Four pairs in 14 uncorrelated levels, with constant pairing

A grain has 14 twofold levels at ε₁, …, ε₁₄ = 0, 3, 3.6, 4.4, 5.1, 5.3, 6.3, 6.4, 8.3, 10.5, 11.3, 12.7, 12.8, 13. With b_i† creating a pair in level i and n_i = b_i†b_i = 0 or 1, H = Σ 2ε_i n_i − Σ G_ij b_i†b_j, where G_ij = 0.8 for all i and j. Bound the lowest energy E of 8 electrons that are all paired (1,001 states).

Bounds are rounded outwards (lower ones down, upper ones up). Gaps come from the printed numbers.

The best single filling of four levels gives E ≤ 22 − 3.2 = 18.8. Second-order perturbation theory lowers that by 0.8²/1.4 + 0.8²/1.8 + 0.8²/3 + 0.8²/3.4 + … (40 terms) ≈ 3.448, to 15.352, which the bounds below show to be over E. ⟨H⟩ is linear in the positive matrix P_ij = ⟨b_i†b_j⟩ of trace 4, and a single pair's energies are ≥ −2.45, 3.12, 6.55, 8.04, …, so E ≥ 4·(−2.45) = −9.80. Yang's cap of 4·11/14 = 22/7 on P's eigenvalues gives E ≥ (22/7)·(−2.45) + (6/7)·3.12 ≥ −5.03.

Projected BCS gives E ≤ 8.474 and diagonalization gives E ≤ 8.438, a gain of 10.362 on the single filling, and gaps are shares of that. Minimizing ⟨H⟩ under more and more conditions that every state obeys (⪰ 0 marks a Gram matrix) gives lower bounds:
(1) P ⪰ 0, ⟨n_i⟩ ≤ 1 and Σ⟨n_i⟩ = 4 (105 moments, 30 ms): E ≥ −4.642, gap 126%. This optimum has |P(1,2)| = 0.91, above √((1 − ⟨n₁⟩)(1 − ⟨n₂⟩)) = √((1 − 1.00)(1 − 0.82)), which (2) forbids.
(2) Holes, ⟨b_i b_j†⟩ ⪰ 0 (105 moments, 40 ms): E ≥ −0.101, gap 82%.
(3) Positive density matrices for all 91 sets of two levels (196 moments, 0.3 s): E ≥ −0.101, no gain to these digits.
(4) ⟨n_i n_j⟩ ⪰ 0 and Σ_j ⟨n_i n_j⟩ = 4⟨n_i⟩ (196 moments, 0.3 s): E ≥ 8.234, gap 2.0%.
(5) The 28 matrices ⟨m b_i†b_j + (1 − m) b_j b_i†⟩ ⪰ 0, with m = n_k or 1 − n_k and i, j ≠ k (196 moments, 0.4 s): E ≥ 8.234, no gain to these digits.
(6) Both halves of (5) separately, with Σ_(k≠i,j) ⟨n_k b_i†b_j⟩ = 3 P_ij for i ≠ j (1,288 moments, 2 s): E ≥ 8.241, gap 1.9%.
At (5), dropping (2) gives 8.227, (3) gives 0.435 and (4) gives 4.371.

Some of the moments at some of these optima (uncertified), beside the trial states':
optimum | (1) | (2) | (4) | projected BCS | diagonalization
⟨n₁⟩ | 1.00 | 0.50 | 0.86 | 0.85 | 0.85
⟨n₂⟩ | 0.82 | 0.50 | 0.65 | 0.63 | 0.64
⟨n₃⟩ | 0.57 | 0.50 | 0.58 | 0.56 | 0.56
⟨n₄⟩ | 0.37 | 0.50 | 0.44 | 0.45 | 0.45
⟨n₅⟩ | 0.28 | 0.50 | 0.34 | 0.35 | 0.35
⟨n₆⟩ | 0.26 | 0.45 | 0.32 | 0.33 | 0.33
⟨n₇⟩ | 0.18 | 0.29 | 0.22 | 0.23 | 0.23
⟨n₈⟩ | 0.17 | 0.28 | 0.21 | 0.22 | 0.22
⟨n₁₄⟩ | 0.04 | 0.05 | 0.04 | 0.04 | 0.04
P(4,1) | 0.61 | 0.50 | 0.17 | 0.20 | 0.19
P(4,3) | 0.46 | 0.50 | 0.29 | 0.28 | 0.28
P(4,5) | 0.32 | 0.50 | 0.29 | 0.27 | 0.27
P(4,6) | 0.31 | 0.47 | 0.28 | 0.27 | 0.27
P(4,14) | 0.12 | 0.17 | 0.11 | 0.11 | 0.11
P's top eigenvalue | 4.00 | 4.00 | 2.44 | 2.45 | 2.45

In all, E is 8.241 to 8.438, with the lower bound from step (6), whose own certificate isn't printed. Other sectors are bounded by separate runs of step (6) and of the trial states. A single electron added to level 5 blocks it and brings ε = 5.1, for an energy of 16.252 to 16.462, while 4 pairs have 8.241 to 8.438 and 5 have 16.140 to 16.372. The first minus the mean of the other two, an odd–even difference, is 3.847 to 4.272, so an unpaired electron in this level costs energy.